A few dressed operators in place of all of T1 and T2: 7 electrons in 6 orbitals of the radical [CH]=C=S with its C1–C2 bond stretched to 1.75 Å

The radical C₂HS (SMILES [CH]=C=S, with its heavy atoms numbered from the left), with its C1–C2 bond stretched from 1.22 to 1.75 Å. It lies along z. Bond lengths in Å: C2–S 1.63. We keep 7 electrons in 6 localized ROHF/6-31G orbitals of the doublet, and freeze the other 22. Filled in the mean field: 1 = σ(C1–C2), 2 = px(S), 3 = πx(C1–C2). Half filled: 4 = py(C1). Empty: 5 = πx*(C1–C2–S), 6 = σ*(C1–C2).

H = Σ h_pq E_pq + ½ Σ (pq|rs)(E_pq E_rs − δ_qr E_ps), where E_pq = a_p†a_q + b_p†b_q, and a and b annihilate up and down electrons. Our bounds are for this finite model, defined by these rounded integrals, with h_pq = h_qp, (pq|rs) = (qp|rs) = (rs|pq) and all others zero. All energies are in millihartree.
h11 = −3045, h22 = −1927, h33 = −2414, h44 = −2333, h55 = −2269, h66 = −2484, h16 = −13, h23 = −98, h25 = 229, h35 = 36
(11|11) = 599, (11|22) = 234, (11|33) = 441, (11|44) = 419, (11|55) = 431, (11|66) = 600, (22|22) = 429, (22|33) = 225, (22|44) = 186, (22|55) = 275, (22|66) = 235, (33|33) = 412, (33|44) = 385, (33|55) = 404, (33|66) = 461, (44|44) = 509, (44|55) = 359, (44|66) = 463, (55|55) = 423, (55|66) = 460, (66|66) = 649
(12|12) = 3, (13|13) = 50, (14|14) = 37, (15|15) = 26, (16|16) = 161, (23|23) = 18, (24|24) = 2, (25|25) = 52, (26|26) = 3, (34|34) = 16, (35|35) = 139, (36|36) = 27, (45|45) = 12, (46|46) = 30, (56|56) = 35
(11|16) = −17, (11|23) = 10, (11|25) = −74, (11|35) = −18, (22|16) = −37, (22|23) = 20, (22|25) = 65, (22|35) = −57, (33|16) = 10, (33|23) = 1, (33|25) = −70, (33|35) = 12, (44|16) = 100, (44|23) = −30, (44|25) = −62, (44|35) = 99, (55|16) = −22, (55|23) = 14, (55|25) = −56, (55|35) = −26, (66|16) = 15, (66|23) = 3, (66|25) = −83, (66|35) = 6
(12|13) = 1, (12|15) = −7, (12|36) = −7, (12|56) = 1, (13|15) = −8, (13|26) = −11, (13|36) = 3, (13|56) = 39, (14|46) = 27, (15|26) = 1, (15|36) = 25, (15|56) = −7, (16|23) = −38, (16|25) = −3, (16|35) = 115, (23|25) = −1, (23|35) = −48, (24|34) = −4, (24|45) = −3, (25|35) = −7, (26|36) = −1, (26|56) = −10, (34|45) = 12, (36|56) = 1

Can we bound the energy E of the lowest doublet to within 2 with a few well-chosen sums of cubic operators? The variational 2-RDM (two-electron reduced density matrix) lower bound, or bootstrap, is a semidefinite program. Its unknowns are the one- and two-body moments (expectation values), and it minimizes ⟨H⟩ under conditions that the true state meets. The moments that it finds, the minimizer, need not be those of any state. They can be taken real, and averaged over spin rotations and the changes of orbitals' signs that leave H unchanged. For an open shell, averaging over rotations makes the program smaller but the bound weaker. We start with the sum rules ⟨N⟩ = 7, ⟨E_pq N⟩ = 7⟨E_pq⟩ and ⟨S²⟩ = ¾, and with ⟨O†O⟩ ≥ 0 for every O that removes two electrons (the P condition), adds two (Q) or moves one (G). The three-index conditions T1 and T2 are large, so we impose them only on a few chosen operators, such as eigenvectors of their matrices at the current minimizer. Each can give a separate inequality, or a row of a small matrix, which covers their combinations too. At each step we try further conditions, shortlist them by their results, and from that list keep the cheapest that meets the target, or else the cheapest that gains at least nine tenths as much as the best.

For orbital 1, say, α1 = a1†a1, β1 = b1†b1, α1′ = 1 − α1, n1 = E11, m1 = 2 − n1, q1 = n1 − 1, S1 is its spin, and z1, s1 and d1 project on zero, single and double occupation. A configuration lists the number of electrons in each orbital. The upper bound comes from a trial state, here the lowest doublet eigenvector, at −10379.55. Its main configurations, with their weights rounded down, are 222100 82.9%, 220120 7.6%, 221110 4.1%, 121111 1.9%, 022102 0.90%, 211120 0.56%. Numbers are computed in floating point unless they are called proved. Proved bounds are rounded outwards. Unproved energies and gains can be off by 1 in their last digit, as we round them so that they add up. Working uses the printed numbers, an expectation value given without working uses the unrounded moments, and a 0 may be a small number rounded.

Step 1. P, Q and G give −10391.61, which leaves a gap of 12.06. We show a few of the moments, rounded, in units of 10⁻³. We mostly pick ones that differ a lot from the trial state's, or that a test below depends on.
moment | meaning | trial state | minimizer
m1n6 | holes in σ(C1–C2) times electrons in σ*(C1–C2) | 75 | 101
S3·S4 | spin correlation of πx(C1–C2) and py(C1) | −5 | 7
S4·S5 | spin correlation of py(C1) and πx*(C1–C2–S) | −36 | −27
S5·S6 | spin correlation of πx*(C1–C2–S) and σ*(C1–C2) | −13 | −20
E61² | a pair from σ(C1–C2) to σ*(C1–C2) | −212 | −246
E41E64 | electrons from σ(C1–C2) to py(C1) and from py(C1) to σ*(C1–C2) | −135 | −186
E61E53 | electrons from σ(C1–C2) to σ*(C1–C2) and from πx(C1–C2) to πx*(C1–C2–S) | −199 | −243
Against the trial state, the minimizer changes the terms of H that move no electrons by +11.0. Among the others, it saves most on moving two electrons from σ(C1–C2) and πx(C1–C2) to πx*(C1–C2–S) and σ*(C1–C2) (−9.3), then a pair from σ(C1–C2) to σ*(C1–C2) (−5.5), then a pair from πx(C1–C2) to πx*(C1–C2–S) (−3.4).

Erdahl's T1 condition is ⟨O†O + OO†⟩ ≥ 0 for any sum O of products of three annihilators. The three-body terms cancel. T2 is like T1, but for products of a creator followed by two annihilators.
We count one eigenvector for each spin multiplet, and mark the quartets with a star. T1's lowest eigenvalues are −27, −15, −13, −6.6, −6.1, −5.6, −5.1, −3.3*. T2's lowest eigenvalues are −41, −27, −24, −17, −16, −15, −14*, −14. The lowest eigenvector of T2 begins 0.56 a5†b5a4 − 0.44 a3†a4b3 − 0.29 a5†a5b4 + 0.27 b5†b5b4 + 0.23 a3†b4a3. These terms carry 72% of its weight, and on their own give ⟨O†O + OO†⟩ = 81, so the small terms are what makes it negative.

To find the numbered tests, we scan thousands of simple three-index inequalities at the minimizer, and pick a few that it breaks, favouring short ones with a large estimated gain.

(1) This tests the amplitude for moving an electron from σ(C1–C2) to σ*(C1–C2) with the T1 operators u = a1b4a6, v = a1b1a4 and w = a4a6b6, writing (u,v) for ⟨u†v + vu†⟩.
(u,u) = ⟨α1β4α6 + α1′β4′α6′⟩ = ⟨α1′ − α1′β4 − α1′α6 + β4α6⟩ = 29 − 13 − 28 + 13 = 1
(v,v) = ⟨α1β1α4 + α1′β1′α4′⟩ = ⟨α4 + α1′β1′ − α1′α4 − β1′α4⟩ = 503 + 21 − 16 − 13 = 495
(w,w) = ⟨α4α6β6 + α4′α6′β6′⟩ = ⟨1 − α4 − α6 − β6 + α4α6 + α4β6 + α6β6⟩ = 1000 − 503 − 30 − 30 + 17 + 13 + 21 = 488
(u,v) = ⟨a6†b4†b1a4⟩ = −54
(u,w) = ⟨−a4†b6†b4a1⟩ = 54
(v,w) = ⟨a6†b6†b1a1⟩ = −123
For O = 12u + v − w, (O,O) = 144(1) + 495 + 488 + 24(−54) − 24(54) − 2(−123) = −1219, which is impossible. The trial state gives 425.

T2′ extends T2 by letting each of its two squares add its own single annihilators, on any of the same orbitals, to O. Three sets in braces give the orbitals for each of O's three factors. Eigenvectors halfway to the trial state are taken at the mean of its moments and the minimizer's.
A condition's cost is its number of Lagrange multipliers: one for an equation or inequality, and r(r + 1)/2 for each spin block with r rows, which makes 2034 for P, Q and G. Its gain is the rise in the bound when we add it and solve again.
To search for good orbitals for a type of condition, we estimate the gains of many choices, solve with up to three of the most promising, and list the best. Other candidates may just take the orbitals of a numbered test. In all we solve with 13 conditions, and list 11.
condition | cost | gain
lowest T2 eigenvector | 1 | 1.30
6 lowest T1 eigenvectors as separate inequalities | 6 | 4.42
6 lowest T2 eigenvectors as separate inequalities | 6 | 3.42
(1) with any coefficients | 6 | 1.56
12 lowest T1 eigenvectors as separate inequalities | 12 | 5.12
6 lowest T1 eigenvectors as one matrix | 21 | 5.01
6 lowest T1 eigenvectors halfway to the trial state as one matrix | 21 | 5.18
6 lowest T2 eigenvectors as one matrix | 21 | 4.43
6 lowest T2 eigenvectors halfway to the trial state as one matrix | 21 | 5.14
T2 on {2,3,5}†{1}{6} | 27 | 0.74
T2′ on the commutators [H, a_p] | 171 | 0.00
We keep the 12 lowest T1 eigenvectors as separate inequalities, and the gap falls to 6.94.

Step 2. The unit is now 10⁻⁴.
moment | meaning | trial state | minimizer
m1n6 | holes in σ(C1–C2) times electrons in σ*(C1–C2) | 746 | 913
S3·S4 | spin correlation of πx(C1–C2) and py(C1) | −48 | 314
S4·S5 | spin correlation of py(C1) and πx*(C1–C2–S) | −359 | −527
E14E64 | electrons from py(C1) to σ(C1–C2) and from py(C1) to σ*(C1–C2) | 0 | −77
E61E53 | electrons from σ(C1–C2) to σ*(C1–C2) and from πx(C1–C2) to πx*(C1–C2–S) | −1986 | −2297

T1's lowest eigenvalues are −336, −79, −74, −71, −67, −63, −47, −45. T2's lowest eigenvalues are −431, −290, −145*, −118, −112, −108, −102, −93. The lowest eigenvector of T2 begins 0.71 a3†a4b3 − 0.37 a3†b4a3 + 0.34 b3†b4b3 − 0.21 a4†b5a3 − 0.19 b4†b5b3. These terms carry 84% of its weight, and on their own give ⟨O†O + OO†⟩ = −85.

(2) This tests the amplitude for moving two electrons from py(C1) to σ(C1–C2) and σ*(C1–C2) with the T1 operators u = a1a6b6, v = a4b4a6 and w = a1a3b3.
(u,u) = ⟨α1α6β6 + α1′α6′β6′⟩ = ⟨α1′ − α1′α6 − α1′β6 + α6β6⟩ = −18, which is already impossible
(v,v) = ⟨α4β4α6 + α4′β4′α6′⟩ = ⟨1 − α4 − β4 − α6 + α4β4 + α4α6 + β4α6⟩ = −5, which is already impossible
(w,w) = ⟨α1α3β3 + α1′α3′β3′⟩ = ⟨1 − α1′ − α3′ − β3′ + α1′α3′ + α1′β3′ + α3′β3′⟩ = 8389
(u,v) = ⟨−a1†b6†b4a4⟩ = 39
(u,w) = ⟨a6†b6†b3a3⟩ = −393
(v,w) = 0
For O = 19u − 13v + w, (O,O) = 361(−18) + 169(−5) + 8389 − 494(39) + 38(−393) − 26(0) = −33154, which is impossible. The trial state gives 2553.

We solve with 11 conditions, and list 10.
condition | cost | gain
lowest T1 eigenvector | 1 | 0.35
lowest T2 eigenvector | 1 | 0.33
6 lowest T1 eigenvectors as separate inequalities | 6 | 0.88
6 lowest T2 eigenvectors as separate inequalities | 6 | 0.86
(2) with any coefficients | 6 | 0.61
12 lowest T2 eigenvectors as separate inequalities | 12 | 1.26
6 lowest T2 eigenvectors as one matrix | 16 | 0.87
6 lowest T1 eigenvectors as one matrix | 21 | 0.94
T2 on {3}†{1,4,6}{1,4,6} | 51 | 0.42
6 lowest T1 eigenvectors in one matrix with those kept | 139 | 2.37
We keep the 6 lowest T1 eigenvectors in one matrix with those kept, and the gap falls to 4.57.

Step 3.
moment | meaning | trial state | minimizer
z1 | σ(C1–C2) empty | 122 | 140
S3·S4 | spin correlation of πx(C1–C2) and py(C1) | −48 | −123
S4·S6 | spin correlation of py(C1) and σ*(C1–C2) | 3 | −108
E31E65 | electrons from σ(C1–C2) to πx(C1–C2) and from πx*(C1–C2–S) to σ*(C1–C2) | −1117 | −1236
E61E53 | electrons from σ(C1–C2) to σ*(C1–C2) and from πx(C1–C2) to πx*(C1–C2–S) | −1986 | −2323

T1's lowest eigenvalues are −49, −42, −25, −23, −17*, −16, −14, −8.7. T2's lowest eigenvalues are −82, −62*, −60, −54, −47, −45, −45, −40. The lowest eigenvector of T2 begins 0.74 a1†a4b1 − 0.38 a1†b4a1 + 0.36 b1†b4b1 + 0.25 a3†a4b3 − 0.15 a6†b6a4. These terms carry 91% of its weight, and on their own give ⟨O†O + OO†⟩ = 96.

(3) This tests the amplitude for moving two electrons from σ(C1–C2) and πx*(C1–C2–S) to πx(C1–C2) and σ*(C1–C2) with the T2 operators u = b1†a1a6, v = b3†a1a5 and w = b4†a1a4.
(u,u) = ⟨α1β1′α6 + α1′β1α6′⟩ = ⟨α1′ − α1′β1′ − α1′α6 + β1′α6⟩ = 245 − 140 − 241 + 188 = 52
(v,v) = ⟨α1β3′α5 + α1′β3α5′⟩ = ⟨α1′ − α1′β3′ − α1′α5 + β3′α5⟩ = 245 − 124 − 54 + 987 = 1054
(w,w) = ⟨α1α4β4′ + α1′α4′β4⟩ = ⟨α4 − α1′α4 + α1′β4 − α4β4⟩ = 5006 − 118 + 110 − 30 = 4968
(u,v) = ⟨−a6†b3†b1a5⟩ = 265
(u,w) = ⟨−a6†b4†b1a4⟩ = 454
(v,w) = ⟨−a5†b4†b3a4⟩ = 1183
For O = 20u − 4v − w, (O,O) = 400(52) + 16(1054) + 4968 − 160(265) − 40(454) + 8(1183) = −8464, which is impossible. The trial state gives 12709. Mixing in 8464/21173 ≈ 40% of the trial state would repair it, so alone it can close at most that much of the gap.

We solve with 11 conditions, and list 10.
condition | cost | gain
lowest T2 eigenvector | 1 | 0.11
(3) alone | 1 | 0.10
6 lowest T1 eigenvectors as separate inequalities | 6 | 0.69
6 lowest T2 eigenvectors as separate inequalities | 6 | 0.84
6 lowest T1 eigenvectors as one matrix | 16 | 0.75
6 lowest T2 eigenvectors as one matrix | 16 | 0.93
6 lowest T2 eigenvectors halfway to the trial state as one matrix | 16 | 1.07
6 lowest T1 eigenvectors halfway to the trial state as one matrix | 21 | 0.84
T1 on {1,6}{1,6}{3,5} | 39 | 0.39
6 lowest T1 eigenvectors in one matrix with those kept | 237 | 0.95
We keep the 6 lowest T2 eigenvectors halfway to the trial state as one matrix, and the gap falls to 3.50.

Step 4.
moment | meaning | trial state | minimizer
d5 | πx*(C1–C2–S) doubly occupied | 883 | 870
m1n6 | holes in σ(C1–C2) times electrons in σ*(C1–C2) | 746 | 800
S3·S5 | spin correlation of πx(C1–C2) and πx*(C1–C2–S) | −15 | −64
S4·S5 | spin correlation of py(C1) and πx*(C1–C2–S) | −359 | −194
E61E53 | electrons from σ(C1–C2) to σ*(C1–C2) and from πx(C1–C2) to πx*(C1–C2–S) | −1986 | −2422
Against the trial state, the minimizer changes the terms of H that move no electrons by +2.4. Among the others, it saves most on moving two electrons from σ(C1–C2) and πx(C1–C2) to πx*(C1–C2–S) and σ*(C1–C2) (−8.9).

T1's lowest eigenvalues are −32, −23, −21, −19, −15, −13, −6.9, −5.0. T2's lowest eigenvalues are −61, −44, −31, −29, −26, −25, −24, −24*. The lowest eigenvector of T2 begins 0.63 a5†b5a4 + 0.34 a6†b6a4 − 0.32 a5†a5b4 + 0.31 b5†b5b4 − 0.26 a3†a4b3. These terms carry 78% of its weight, and on their own give ⟨O†O + OO†⟩ = 288.

(4) This tests the amplitude for moving a pair from πx*(C1–C2–S) to σ*(C1–C2) with the T1 operators u = a1a6b6 and v = a1a5b5.
(u,u) = ⟨α1α6β6 + α1′α6′β6′⟩ = ⟨α1′ − α1′α6 − α1′β6 + α6β6⟩ = 255 − 231 − 169 + 132 = −13, which is already impossible
(v,v) = ⟨α1α5β5 + α1′α5′β5′⟩ = ⟨α1′ − α1′α5 − α1′β5 + α5β5⟩ = 255 − 58 − 95 + 870 = 972
(u,v) = ⟨a6†b6†b5a5⟩ = 54
For O = 13u − v, (O,O) = 169(−13) + 972 − 26(54) = −2629, which is impossible. The trial state gives 195.

Braces limit O to some orbitals.
We solve with 12 conditions, and list 10.
condition | cost | gain
lowest T1 eigenvector | 1 | 0.01
(4) with any coefficients | 3 | 0.17
6 lowest T1 eigenvectors as separate inequalities | 6 | 0.34
6 lowest T2 eigenvectors as separate inequalities | 6 | 0.25
6 lowest T2 eigenvectors halfway to the trial state as one matrix | 16 | 0.42
6 lowest T1 eigenvectors as one matrix | 21 | 0.34
6 lowest T2 eigenvectors as one matrix | 21 | 0.30
T1 on {1,5,6} | 37 | 0.20
6 lowest T2 eigenvectors in one matrix with those kept | 67 | 0.46
6 lowest T1 eigenvectors in one matrix with those kept | 256 | 0.57
We keep the 6 lowest T1 eigenvectors in one matrix with those kept, and the gap falls to 2.93.

Step 5.
moment | meaning | trial state | minimizer
q4 | excess electrons in py(C1) | 0 | 28
s4 | py(C1) singly occupied | 10000 | 9972
S1·S6 | spin correlation of σ(C1–C2) and σ*(C1–C2) | −58 | −79
E61² | a pair from σ(C1–C2) to σ*(C1–C2) | −2123 | −2189
E61E53 | electrons from σ(C1–C2) to σ*(C1–C2) and from πx(C1–C2) to πx*(C1–C2–S) | −1986 | −2232

T1's lowest eigenvalues are −7.8, −6.5, −5.6, −5.2, −4.8, −3.6, −3.0, −2.6. T2's lowest eigenvalues are −24, −23, −18, −16, −16, −13, −11, −11.

condition | cost | gain
lowest T1 eigenvector | 1 | 0.06
lowest T2 eigenvector | 1 | 0.13
6 lowest T1 eigenvectors as separate inequalities | 6 | 0.09
6 lowest T2 eigenvectors as separate inequalities | 6 | 0.30
6 lowest T1 eigenvectors as one matrix | 21 | 0.11
6 lowest T2 eigenvectors as one matrix | 21 | 0.33
6 lowest T2 eigenvectors in one matrix with those kept | 67 | 0.41
T2 on {3,4,5}†{1,6}{1,6} | 84 | 0.03
6 lowest T1 eigenvectors in one matrix with those kept | 409 | 0.23
We keep the 6 lowest T2 eigenvectors in one matrix with those kept, and the gap falls to 2.52.

Step 6. The unit is now 10⁻⁵.
moment | meaning | trial state | minimizer
s4 | py(C1) singly occupied | 100000 | 99521
m1n6 | holes in σ(C1–C2) times electrons in σ*(C1–C2) | 7457 | 8048
n5n6 | electrons in πx*(C1–C2–S) times electrons in σ*(C1–C2) | 3298 | 2870
S4·S5 | spin correlation of py(C1) and πx*(C1–C2–S) | −3587 | −4540
E61E53 | electrons from σ(C1–C2) to σ*(C1–C2) and from πx(C1–C2) to πx*(C1–C2–S) | −19863 | −21667

T1's lowest eigenvalues are −104, −71, −60, −50, −22, −21, −17, −9.3. T2's lowest eigenvalues are −167, −140, −132, −120, −116*, −113, −103, −87*. The lowest eigenvector of T2 begins 0.65 a6†b6a4 − 0.35 a1†a4b1 − 0.34 a6†a6b4 + 0.31 b6†b6b4 + 0.25 a5†b5a4. These terms carry 82% of its weight, and on their own give ⟨O†O + OO†⟩ = 833.

(5) This tests the amplitude for moving two electrons from σ(C1–C2) and πx*(C1–C2–S) to πx(C1–C2) and σ*(C1–C2) with the T1 operators u = a1b5a6, v = b1a5a6 and w = a3a6b6.
(u,u) = ⟨α1β5α6 + α1′β5′α6′⟩ = ⟨α1′ − α1′β5 − α1′α6 + β5α6⟩ = 2668 − 944 − 2253 + 1202 = 673
(v,v) = ⟨β1α5α6 + β1′α5′α6′⟩ = ⟨β1′ − β1′α5 − β1′α6 + α5α6⟩ = 2668 − 944 − 1771 + 233 = 186
(w,w) = ⟨α3α6β6 + α3′α6′β6′⟩ = ⟨α3′ − α3′α6 − α3′β6 + α6β6⟩ = 12138 − 646 − 936 + 1445 = 12001
(u,v) = ⟨−a1†b5†b1a5⟩ = 331
(u,w) = ⟨−a3†b6†b5a1⟩ = 2603
(v,w) = ⟨a3†b6†b1a5⟩ = 738
For O = 6u − 5v − w, (O,O) = 36(673) + 25(186) + 12001 − 60(331) − 12(2603) + 10(738) = −2837, which is impossible. The trial state gives 5434.

condition | cost | gain
6 lowest T1 eigenvectors as separate inequalities | 6 | 0.15
6 lowest T2 eigenvectors as separate inequalities | 6 | 0.15
(5) with any coefficients | 6 | 0.03
5 lowest T1 eigenvectors halfway to the trial state as one matrix | 15 | 0.13
6 lowest T2 eigenvectors as one matrix | 16 | 0.16
6 lowest T1 eigenvectors as one matrix | 21 | 0.15
6 lowest T2 eigenvectors halfway to the trial state as one matrix | 21 | 0.20
T1 on {6}{1,6}{3,5} | 24 | 0.05
6 lowest T2 eigenvectors in one matrix with those kept | 139 | 0.25
6 lowest T1 eigenvectors in one matrix with those kept | 409 | 0.25
We keep the 6 lowest T2 eigenvectors in one matrix with those kept, and the gap falls to 2.27.

We stop here, at our limit of six steps.

These six additions cost 629, and fall short of the target. Leaving out each addition in turn would lose 0.00, 0.00, 0.00, 0.34, 0.00 and 0.25. For comparison, P, Q and G would leave 3.12 with all of T1 at a cost of 2695, or 0.54 with all of T2′ at a cost of 30201.

For the member of the multiplet with Sz = S, which S₊ annihilates, instead of the average over rotations, P, Q and G alone would cost 5772 and leave an energy gap of 5.24.

For the conditions that we kept, the Lagrange multipliers write H as a constant plus terms with nonnegative expectation values (a sum-of-squares certificate, too long to print). Rounding them and the trial state, checking in exact arithmetic and rounding the result outwards proves −10381.82 ≤ E ≤ −10379.54.
Evaluating the certificate in the trial state shows where the remaining gap is, rounded so as to add up: 0.05 in P, 0.14 in Q, 0.93 in G, 0.40 in step 4's addition and 0.75 in step 6's addition. The other conditions have under 0.01 each.